Contact forces on a line: energy bounds for AAAABB with masses 1 : 2

Particles on a continuous line, at zero total momentum, have H = Σpᵢ²/2mᵢ − Σgᵢⱼ δ(xᵢ − xⱼ), with ħ = 1, masses m_A = 1 and m_B = 2, and couplings g_AA = 1, g_AB = 3 and g_BB = 3. Like particles are bosons. Bound the bottom E of the spectrum of AAAABB, and test its stability.

Bounds given as decimals are rounded outwards (lower ones down, upper ones up), and decimal values of ε down. Percentages come from the printed numbers.

Pairs. If the kinetic energy is shared out as Σaᵢⱼpᵢⱼ², with pᵢⱼ conjugate to xᵢ − xⱼ, each attractive pair contributes at least −g²/4a. With μ the reduced mass, the naive a = 1/(10μ) drops the pairs' overall motion, and Hall and Post's a = (mᵢ + mⱼ)/(2μΣm) does not. Their optimized version also mixes spectators' momenta into each pᵢⱼ (particles are numbered alphabetically). Percentages are gaps to the best upper bound, relative to its size.
The attractive pairs AA, AB and BB get a = (1/5, 3/20, 1/10) and E ≥ 6 × (−5/4) + 8 × (−15) − 45/2 = −150 (155%), or a = (1/4, 9/32, 1/4) and E ≥ 6 × (−1) + 8 × (−8) − 9 = −79 (34%). With p₁₂ = (p₁ − p₂)/2, p₁₅ = (p₁ − p₅)/2 − (17/74)(p₂ + p₃ + p₄) − (15/74)p₆ and p₅₆ = (p₅ − p₆)/2, the shares can be a = (0.14000, 0.33802, 0.26098), rounded down, and E ≥ −72.59 (23%).

Orderings. Cut space into the orderings of the particles, and split each contact's g into shares y and y′ for the two orderings that meet there. In one ordering, give the particles numbers u that step up by y from left to right. Completing the squares |∂ᵢΨ + 2mᵢuᵢΨ|², with Σmu shifted to 0, absorbs those shares and leaves the energy ε = −2[Σmu² − (Σmu)²/Σm], so E ≥ min ε. One choice is y = g/2. Another is Barta's, 2mᵢuᵢ = −∂ᵢ ln ψ for ψ = exp(−Σκᵢⱼ|xᵢ − xⱼ|) with κ = μg, and then ε is ψ's local energy. Mirror images are counted together.
Here κ = 1/2 (AA), 2 (AB) and 3 (BB).
ordering | ε for y = g/2 | 2mu from ψ | its ε
AAAABB | −43 | −11/2, −9/2, −7/2, −5/2, 5, 11 | −71
AAABAB | −1039/16 | −11/2, −9/2, −7/2, 1, 3/2, 11 | −63
AAABBA | −52 | −11/2, −9/2, −7/2, 1, 7, 11/2 | −59
AABAAB | −247/4 | −11/2, −9/2, −3, 1/2, 3/2, 11 | −59
AABABA | −1207/16 | −11/2, −9/2, −3, 1/2, 7, 11/2 | −55
AABBAA | −55 | −11/2, −9/2, −3, 3, 9/2, 11/2 | −55
ABAAAB | −871/16 | −11/2, −7, −1/2, 1/2, 3/2, 11 | −59
ABAABA | −67 | −11/2, −7, −1/2, 1/2, 7, 11/2 | −55
BAAAAB | −43 | −11, −3/2, −1/2, 1/2, 3/2, 11 | −63
Halving is limited by AABABA, where u = (0, 1/2, 2, 7/2, 5, 13/2) and E ≥ −2[451/4 − (49/2)²/8] = −1207/16 (28%). Barta's choice is limited by AAAABB, and gives E ≥ −71 (21%).

Best shares. Maximizing min ε, with y + y′ ≥ g at each contact, is a convex problem, whose solution is rounded here. The last column compares its multipliers with the orderings' probabilities in the best one-term trial state shown below, each rounded so that they add up to 1.
ordering | y | ε | probability
AAAABB | 0.5, 0.5, 0.5, 2.103, 1.5 | −58.93 | 0.096 / 0.078
AAABAB | 0.5, 0.5, 1.735, 0.897, 1.675 | −58.94 | 0.110 / 0.099
AAABBA | 0.5, 0.5, 1.858, 1.5, 1.325 | −58.94 | 0.196 / 0.199
AABAAB | 0.5, 1.404, 1.265, 0.5, 1.764 | −58.95 | 0.106 / 0.103
AABABA | 0.5, 1.496, 1.142, 1.404, 1.236 | −58.95 | 0.192 / 0.206
AABBAA | 0.5, 1.596, 1.5, 1.596, 0.5 | −58.92 | 0.119 / 0.129
ABAAAB | 1.094, 1.596, 0.5, 0.5, 1.836 | −58.92 | 0.083 / 0.083
ABAABA | 1.164, 1.504, 0.5, 1.504, 1.164 | −58.93 | 0.076 / 0.082
BAAAAB | 1.906, 0.5, 0.5, 0.5, 1.906 | −58.94 | 0.022 / 0.021
So E ≥ −58.95, and with six decimals in y, E ≥ −58.932 (0.15%, 0.08 s).

Upper bounds. The state exp(−Σ c × gap between neighbours) is continuous if each rate c depends only on the two groups that the gap separates, and an ordering then has weight Π1/c, as does its mirror image.
Barta's ψ has c = 11/2 (A|AAABB), 11 (B|AAAAB), 10 (AA|AABB), 25/2 (AB|AAAB), 16 (BB|AAAA), 27/2 (AAA|ABB) and 13 (AAB|AAB), and the weighted mean of its ε gives E ≤ −58.73. A sum of six such terms gives −58.846 (3.7 s).

Result. The same method bounds the fragments, whose energies are the break-up thresholds. For the whole cluster, −58.932 ≤ E ≤ −58.846. The thresholds obey E(AAABB) ≥ −40.955, E(AABB) + E(AA) ≥ −26.283, E(AAAAB) ≥ −21.340 and E(AAAB) + E(AB) ≥ −16.428, and the rest are no lower than the last, so AAAABB is stable by at least 17.